Random isotopes in a harmonic rock-salt lattice: the zero-point energy

Atoms of mass 1 (A) and 3 (B) on an infinite rock-salt lattice of A and B atoms move in three dimensions. A spring along the unit vector d costs ½K(d·(x_i − x_j))², with K = 2 to first neighbours (3 springs per atom) and K = 1 to second neighbours (6 springs per atom). Independently, with probability 1/2, each A atom has its mass multiplied by 1/4.
Bound the quantum ground-state energy per atom, e, with ħ = 1.

Bounds and ranges, including those in percent, are rounded outwards (lower ends down, upper ends up). Gaps and other percentages come from the printed bounds.

Let ξ = 1 or 4 be the factor on an A atom's inverse mass, so that ξ_k = ⟨ξᵏ⟩ = 5/2, 17/2, 65/2, 257/2. With D the force-constant matrix in mass-weighted coordinates, e = ½ tr √D per atom. This is 3.25746 to 3.25839 if every ξ = 1, and 5.34648 to 5.35059 if every ξ = 4. It is jointly concave in the ξ's and, as a trace norm, jointly convex in their square roots. By Jensen's inequality, the uniform crystal with ξ = 5/2 gives e ≤ 4.4726, and that with ξ = 9/4 = ⟨√ξ⟩² gives e ≥ 4.3002. With Φ the force constants, D has the spectrum of D′ = √Φ M⁻¹ √Φ, which is linear in the ξ's. Raising one ξ lowers D′^(−1/2), and with it the slope of e in any other, so e is also concave in the probability. Two pure domains thus give e ≥ 1/2 × 3.25746 + 1/2 × 5.34648 ≥ 4.3019.

At most μ₀ = 3 modes per atom can have ω > 0. The moments μ_k = tr Dᵏ per atom are sums over closed walks on the atoms. Staying has the matrix weight Σ K ddᵀ/m, and stepping along a spring −K ddᵀ/m. Using one A atom j times brings a factor ξ_j:
μ₁ = 4 + 12ξ₁ = 34
μ₂ = 34/3 + 8ξ₁ + 96ξ₂ + 6ξ₁² = 5309/6
μ₃ = 305/9 + 32ξ₁ + 96ξ₂ + 768ξ₃ + 144ξ₁ξ₂ + 3ξ₁³ = 2087767/72
μ₄ = 1909/18 + (1088/9)ξ₁ + (1088/3)ξ₂ + (80/3)ξ₁² + 1024ξ₃ + 64ξ₁ξ₂ + 6144ξ₄ + 1536ξ₁ξ₃ + 774ξ₂² + 132ξ₁²ξ₂ + (9/2)ξ₁⁴ = 292524881/288

Now 2e sums ω over the modes, and μ_k sums ω²ᵏ. By Hölder's inequality, e ≤ ½√(μ₀μ₁) ≤ 5.0498 and e ≥ ½√(μ₁³/μ₂) ≥ 3.3324. Polynomials that are nonnegative for ω ≥ 0 and have no odd power beyond ω, summed over the modes, do better:
(ω − 2)²(ω − 6)²(ω² + 16ω + 76) = ω⁶ − 92ω⁴ + 3760ω² − 12288ω + 10944 ≥ 0, so 24576e ≤ 10944μ₀ + 3760μ₁ − 92μ₂ + μ₃, or e ≤ 4.4053.
ω(ω − 3)²(ω − 6)²(11ω³ + 198ω² + 1251ω + 2916) = 11ω⁸ − 1026ω⁶ + 33291ω⁴ − 539460ω² + 944784ω ≥ 0, so 1889568e ≥ 539460μ₁ − 33291μ₂ + 1026μ₃ − 11μ₄, or e ≥ 3.9493.

Such polynomials with n double roots need the moments up to μ_2n, and the best roots are Gauss nodes. The moments are exact, from an expansion in the fluctuations of ξ with the listed number of terms.
n | μ_2n/μ_(2n−1) | terms | e ≥ | e ≤ | gap/upper bound | seconds from n − 1 to n
2 | 35.0 | 11676 | 3.955 | 4.403 | 10% | 0.02
3 | 37.0 | 154212 | 4.144 | 4.344 | 4.6% | 0.3
4 | 38.2 | 1903680 | 4.2233 | 4.3162 | 2.2% | 4
The moments haven't caught up with the lower bound from uniform crystals, and 4.3019 ≤ e ≤ 4.3162.

The random mixture lies at most 0.34% above two pure domains. At other probabilities, with n = 3 or the domains for the lower bound:
probability | μ₁ | μ₂ | e ≥ | e ≤ | excess over domains
0.1 | 19.6 | 40781/150 | 3.4663 (domains) | 3.4863 | at most 0.58%
0.25 | 25 | 11993/24 | 3.779 (domains) | 3.815 | at most 0.94%
0.75 | 43 | 30641/24 | 4.824 (domains) | 4.860 | at most 0.75%
0.9 | 48.4 | 1515.1 | 5.1375 (domains) | 5.1647 | at most 0.53%